The mixture A₂₀B₄ in a one-dimensional trap, with contact forces

20 bosons A of mass 4 and four bosons B of mass 3 move in ℝ, each with p²/2m + ½mx² (ħ = ω = 1). A pair at distance r has V = 0.1δ(r) for AA, V = 0.1δ(r) for AB and V = 0.05δ(r) for BB. E is the ground-state energy.

Bounds, including those on the pairs' levels, are rounded outwards (lower ones down, upper ones up). The gap and its percentage come from the printed numbers.

The total mass is 80 + 12 = 92. Post's identity makes H − 1/2 a sum of pair terms ½wp² + ½kr² + V, with k = mm′/92 and w = (m + m′)²/(92mm′). For gδ(r) the lowest level is η√(wk), where 2Γ(¾ − η/2)/Γ(¼ − η/2) = −γ and γ = g/(w³k)^¼.
pair | number | k | w | √(wk) | γ | η | level ≥
AA | 190 | 4/23 | 1/23 | 0.08696 | 1.626 | 1.0265 | 0.0892
AB | 80 | 3/23 | 49/1104 | 0.07609 | 1.721 | 1.0423 | 0.0793
BB | 6 | 9/92 | 1/23 | 0.06522 | 0.9390 | 0.8763 | 0.0571
So E ≥ 0.5 + 190 × 0.0892 + 80 × 0.0793 + 6 × 0.0571 = 24.1346.

The internal kinetic energy of A₂₀ and B₄ can be reshared, since any normalized mix of pᵢ − P/N, pⱼ − P′/N′ and two species' relative momentum is conjugate to r, with P and P′ their total momenta. A share s from N bosons of total mass M gives like pairs w = 4s/M, and n unlike pairs √w = Σ√(s(N − 1)²/Mn) + √((M + M′)²/92MM′n). A gives 0.87 (was 20/23) to AA and 0.13 (was 3/23) to AB; B gives 0.9 (was 20/23) to AB and 0.1 (was 3/23) to BB (20 ms to optimize).
pair | w, rounded down | √(wk) | γ | η | level ≥
AA | 0.87 × 1/20 ≥ 0.043500 | 0.08698 | 1.6257 | 1.0264 | 0.0892
AB | [√(0.13 × 361/6400) + √(0.9 × 3/320) + √(23/19200)]² ≥ 0.044985 | 0.07660 | 1.7035 | 1.0395 | 0.0796
BB | 0.1 × 1/3 ≥ 0.033333 | 0.05710 | 1.146 | 0.9293 | 0.0530
Now E ≥ 0.5 + 190 × 0.0892 + 80 × 0.0796 + 6 × 0.0530 = 24.1340.

From above take exp(−½Σar²), with a = 0.093 for AA, 0.065 for AB and 0.08 for BB. A pair has ⟨r²⟩ = (1/2)R and ⟨δ⟩ = 1/√(πR), where R is its resistance in a network of conductances a. Modes within A have stiffness 20 × 0.093 + 4 × 0.065 = 2.12 and within B have stiffness 20 × 0.065 + 4 × 0.08 = 1.62. Energies are rounded up.
pair | R | (1/4)a(1/m + 1/m′) | (1/4)kR | ⟨V⟩ | all such pairs
AA | 2/2.12 ≈ 0.9434 | 0.0117 | 0.0411 | 0.0581 | 21.0710
AB | (19/20)/2.12 + (3/4)/1.62 + 1/5.200 ≈ 1.103 | 0.0095 | 0.0360 | 0.0538 | 7.9440
BB | 2/1.62 ≈ 1.2346 | 0.0134 | 0.0302 | 0.0254 | 0.4140
With the centre of mass, E ≤ 29.9290.

So 24.1346 ≤ E ≤ 29.9290. The gap 5.7944 is 37% of the trial state's Σ|⟨V⟩| = 15.5, and resharing left a wider one, 5.7950, with its rounded shares and levels. Gaussians of the unrounded widths overshoot the reshared levels by totals of 4.0902 for AA, 1.6314 for AB and 0.0561 for BB, leaving 0.0173 for the trial state's extra kinetic energy and rounding.

Changing only AB gives:
V for AB | A's share to AB | Post | reshared | upper
−0.1δ(r) | 0.428 | 9.230 | 11.873 | 19.684
0.05δ(r) | 0.09 | 22.982 | 23.010 | 27.639
0.2δ(r) | 0.203 | 25.214 | 25.323 | 33.861